Rydberg blockade on an 18-site patch of the square lattice, at detuning Δ = 2

18 atoms sit on a square grid of spacing 1 (dots are empty):
  .  .  1  2  .  .
  3  4  5  6  7  8
  9 10 11 12 13 14
  . 15 16 17 18  .
A radius of 1.2 blockades 26 pairs. No such pair may be doubly excited. In units of half the Rabi frequency, H = −Σ σˣᵢ − Δk on the allowed configurations, where k counts excited atoms and Δ = 2. Bound the lowest energy E₀.

Bounds, including those on Hψ/ψ, ⟨k⟩ and the cliques' levels, are rounded outwards (lower ones down, upper ones up). Widths come from the printed bounds.

Keeping the blockade only inside the cliques {1,2}, {3,9}, {4,5}, {6,7}, {8,14}, {10,11}, {12,17}, {13,18}, {15,16} enlarges the space, which can only lower the energy. Each clique is then a superatom whose drive grows as √size, with lowest level −(2 + √(4 + 4×2))/2 > −2.733, so E₀ ≥ −9×2.733 = −24.597.

Off-diagonal elements are ≤ 0, so E₀ ≥ min Hψ/ψ for any ψ > 0 (Barta). The N(k) configurations with k excitations leave at most F(k) atoms free to be excited. Take ψ = 1.36ᵏ. Then Hψ/ψ (last column) is lowest for an excited set that leaves the most free:
k | N | such a set | its free atoms | F | −k/1.36 − 2k − 1.36F ≥
0 | 1 | {} | {1…18} | 18 | −24.48
1 | 18 | {1} | {3,4,6…18} | 15 | −23.14
2 | 127 | {4,9} | {1,2,6,7,8,11…18} | 13 | −23.16
3 | 456 | {1,4,9} | {6,7,8,11…18} | 11 | −23.17
4 | 907 | {1,4,9,15} | {6,7,8,11,12,13,14,17,18} | 9 | −23.19
5 | 1024 | {1,4,9,11,15} | {6,7,8,13,14,17,18} | 7 | −23.2
6 | 651 | {1,4,6,9,11,15} | {8,13,14,17,18} | 5 | −23.22
7 | 222 | {1,4,6,8,9,11,15} | {13,17,18} | 3 | −23.23
8 | 36 | {1,4,6,8,9,11,13,15} | {17} | 1 | −23.25
9 | 2 | {1,4,6,8,9,11,13,15,17} | {} | 0 | −24.62
So this ψ gives E₀ ≥ −24.62. From above, ψ = 2.7ᵏ weights the rows by N×7.29ᵏ, mostly k = 5 (2.7%), k = 6 (12.7%), k = 7 (31.6%), k = 8 (37.4%) and k = 9 (15.1%). The unrounded weights give ⟨k⟩ ≥ 7.4837, so E₀ ≤ −(2 + 2/2.7)⟨k⟩ ≤ −20.51.

Now let ψ be any function of k. Barta gives E₀ ≥ −23.31 if every ratio r(k) = ψ(k+1)/ψ(k) has F(k)r(k) ≤ 23.31 − 2k − k/r(k−1). Rounding each down:
  r(0) = 23.31/18 → 1.295
  r(1) = (23.31 − 2 − 1/1.295)/15 → 1.369
  r(2) = (23.31 − 4 − 2/1.369)/13 → 1.373
  r(3) = (23.31 − 6 − 3/1.373)/11 → 1.375
  r(4) = (23.31 − 8 − 4/1.375)/9 → 1.377
  r(5) = (23.31 − 10 − 5/1.377)/7 → 1.382
  r(6) = (23.31 − 12 − 6/1.382)/5 → 1.393
  r(7) = (23.31 − 14 − 7/1.393)/3 → 1.428
  r(8) = (23.31 − 16 − 8/1.428)/1 → 1.707
and finally 23.31 − 18 − 9/1.707 ≈ 0.038 ≥ 0. This is a tridiagonal eigenproblem with squared off-diagonals (k+1)F(k) = 18, 30, 39, 44, 45, 42, 35, 24, 9. Rayleigh's upper bound replaces F(k) by its mean (k+1)N(k+1)/N(k), giving 18, 2²×127/18 ≈ 28.2, 3²×456/127 ≈ 32.3, 4²×907/456 ≈ 31.8, 5²×1024/907 ≈ 28.2, 6²×651/1024 ≈ 22.9, 7²×222/651 ≈ 16.7, 8²×36/222 ≈ 10.4, 9²×2/36 ≈ 4.50.

Barta's and Rayleigh's bounds, each optimized separately, with parameters counted after symmetry and widths relative to the 3.7641 that driving provably gains below −18:
  ψ(k), from the two tridiagonal eigenvalues (9 parameters): [−23.3051, −20.5918], 72%
  a factor per excited atom (9 parameters): [−24.5885, −20.8979], 98.0%
  × a function of k (17 parameters, 0.1 s): [−23.2533, −20.9089], 62%
  × a factor per free atom (26 parameters, 0.5 s): [−22.0213, −21.6053], 11%
  × pair factors at distance 2 in the blockade graph (41 parameters, 0.4 s): [−21.9507, −21.6417], 8.2%
  eigenvector (all 3444 configurations): [−21.7642, −21.7641]

Eigenvectors also give E₀ ≥ −19.8891 at Δ = 1.75 and −23.6963 at 2.25. By concavity in Δ, the ground state's ⟨k⟩ lies between 4(21.7641 − 19.8891) = 7.5 and 4(23.6963 − 21.7641) = 7.7288.